A one-dimensional mixture of four Bose gases with contact repulsion

Spinless particles fill an infinite line, with ħ = 1, total density 1 and pair potentials λc δ(x − x′). We bound the ground-state energy per particle, E, at λ = 0.02, 0.1, 0.5 and 5.

Species | Density | Mass | c with A | c with B | c with C | c with D
A (boson) | 0.2 | 1 | 4 | 3 | 0 | 4
B (boson) | 0.2 | 1 | 3 | 6 | 6 | 2
C (boson) | 0.1 | 1 | 0 | 6 | 6 | 1
D (boson) | 0.5 | 1 | 4 | 2 | 1 | 4

Bounds on E and e(γ) are rounded outwards (lower ones down, upper ones up). Gaps come from the printed numbers.

A Lieb–Liniger gas of density n, inverse mass μ and coupling g has the energy density μn³e(γ)/2, with γ = g/(μn). Here e rises from γ at weak coupling to π²/3, and is enclosed from its integral equation, at the unrounded γ. The lowest state of any symmetry is bosonic, so this is a lower bound for any set of species that share μ and g. Split H into such pieces, where the μ's of those that hold a species add to at most its 1/mass, and the g's of those that hold a pair to at most its λc. The pieces' energies add to a lower bound.

λ | Piece | n | μ | g | γ | e(γ) ≥ | Energy
0.02 | ABD | 0.9 | 0.48 | 0.04 | 0.0926 | 0.08119 | 0.014205
0.02 | AD | 0.7 | 0.52 | 0.04 | 0.110 | 0.09521 | 0.008491
0.02 | BC | 0.3 | 0.52 | 0.08 | 0.513 | 0.3738 | 0.002624
0.02 | C | 0.1 | 0.48 | 0.04 | 0.833 | 0.5547 | 0.000133
So E ≥ 0.02545. Unused coupling: AB 0.02, BC 0.04, CD 0.02.
0.1 | ABD | 0.9 | 0.5 | 0.2 | 0.444 | 0.3313 | 0.06038
0.1 | AD | 0.7 | 0.5 | 0.2 | 0.571 | 0.4090 | 0.03507
0.1 | BC | 0.3 | 0.5 | 0.4 | 2.67 | 1.260 | 0.00851
0.1 | C | 0.1 | 0.5 | 0.2 | 4.00 | 1.584 | 0.00040
So E ≥ 0.1043. Unused coupling: AB 0.1, BC 0.2, CD 0.1.
0.5 | ABD | 0.9 | 0.55 | 1 | 2.02 | 1.0572 | 0.2119
0.5 | AD | 0.7 | 0.45 | 1 | 3.17 | 1.3968 | 0.1078
0.5 | BC | 0.3 | 0.45 | 2 | 14.8 | 2.5647 | 0.0156
0.5 | C | 0.1 | 0.55 | 1 | 18.2 | 2.6767 | 0.0007
So E ≥ 0.336. Unused coupling: AB 0.5, BC 1, CD 0.5.
5 | ABD | 0.9 | 1 | 10 | 11.1 | 2.383 | 0.8686
5 | C | 0.1 | 1 | 30 | 300 | 3.246 | 0.0016
So E ≥ 0.870. Unused coupling: AA 10, AB 5, AD 10, BB 20, BC 30, CD 5, DD 10.

From above, a group of species shares one Lieb–Liniger wavefunction, with μ averaged over its particles and g over its pairs. Groups that overlap are independent, and add the mean field λc n n′ for each two of their species. Separate domains divide the line; n is then the density inside one, and its energy is weighted by its share.

λ | Group | Domain (share) | n | μ | g | γ | e(γ) ≤ | Energy
0.02 | A | 1 (0.27) | 20/27 | 1 | 0.08 | 0.108 | 0.093694 | 0.005141
0.02 | C | 1 (0.27) | 10/27 | 1 | 0.12 | 0.324 | 0.25249 | 0.001732
0.02 | B | 2 (0.73) | 20/73 | 1 | 0.12 | 0.438 | 0.32732 | 0.002457
0.02 | D | 2 (0.73) | 50/73 | 1 | 0.08 | 0.117 | 0.10075 | 0.011816
Mean field adds 0.005479, so E ≤ 0.02663.
0.1 | A | 1 (0.26) | 10/13 | 1 | 0.4 | 0.520 | 0.3783 | 0.02238
0.1 | C | 1 (0.26) | 5/13 | 1 | 0.6 | 1.56 | 0.8866 | 0.00656
0.1 | B | 2 (0.74) | 10/37 | 1 | 0.6 | 2.22 | 1.125 | 0.00822
0.1 | D | 2 (0.74) | 25/37 | 1 | 0.4 | 0.592 | 0.4212 | 0.04807
Mean field adds 0.02703, so E ≤ 0.1123.
0.5 | A | 1 (0.25) | 0.8 | 1 | 2 | 2.50 | 1.212 | 0.0776
0.5 | C | 1 (0.25) | 0.4 | 1 | 3 | 7.50 | 2.097 | 0.0168
0.5 | BD | 2 (0.75) | 14/15 | 1 | 82/49 | 1.79 | 0.9762 | 0.2976
So E ≤ 0.392.
5 | A | 1 (0.23) | 20/23 | 1 | 20 | 23.0 | 2.789 | 0.2109
5 | C | 1 (0.23) | 10/23 | 1 | 30 | 69.0 | 3.108 | 0.0294
5 | BD | 2 (0.77) | 10/11 | 1 | 820/49 | 18.4 | 2.684 | 0.7764
So E ≤ 1.017.

Method | λ = 0.02 | λ = 0.1 | λ = 0.5 | λ = 5
E ≥, pieces of one species (0.03 s per λ) | 0.01168 | 0.0441 | 0.120 | 0.213
E ≥, pieces of up to two species (0.09 s) | 0.02101 | 0.0842 | 0.254 | 0.543
E ≥, pieces of up to three species (0.1 s) | 0.02545 | 0.1043 | 0.336 | 0.870
E ≥, pieces of up to four species (0.1 s) | 0.02545 | 0.1043 | 0.336 | 0.870
E ≤, all independent | 0.02949 | 0.1332 | 0.566 | 4.664
E ≤, one group | 0.02904 | 0.1263 | 0.456 | 1.308
E ≤, all apart | 0.03993 | 0.1685 | 0.567 | 1.388
E ≤, best grouping | 0.02663 | 0.1123 | 0.392 | 1.017
best gap/upper bound | 4.4% | 7.1% | 14% | 14%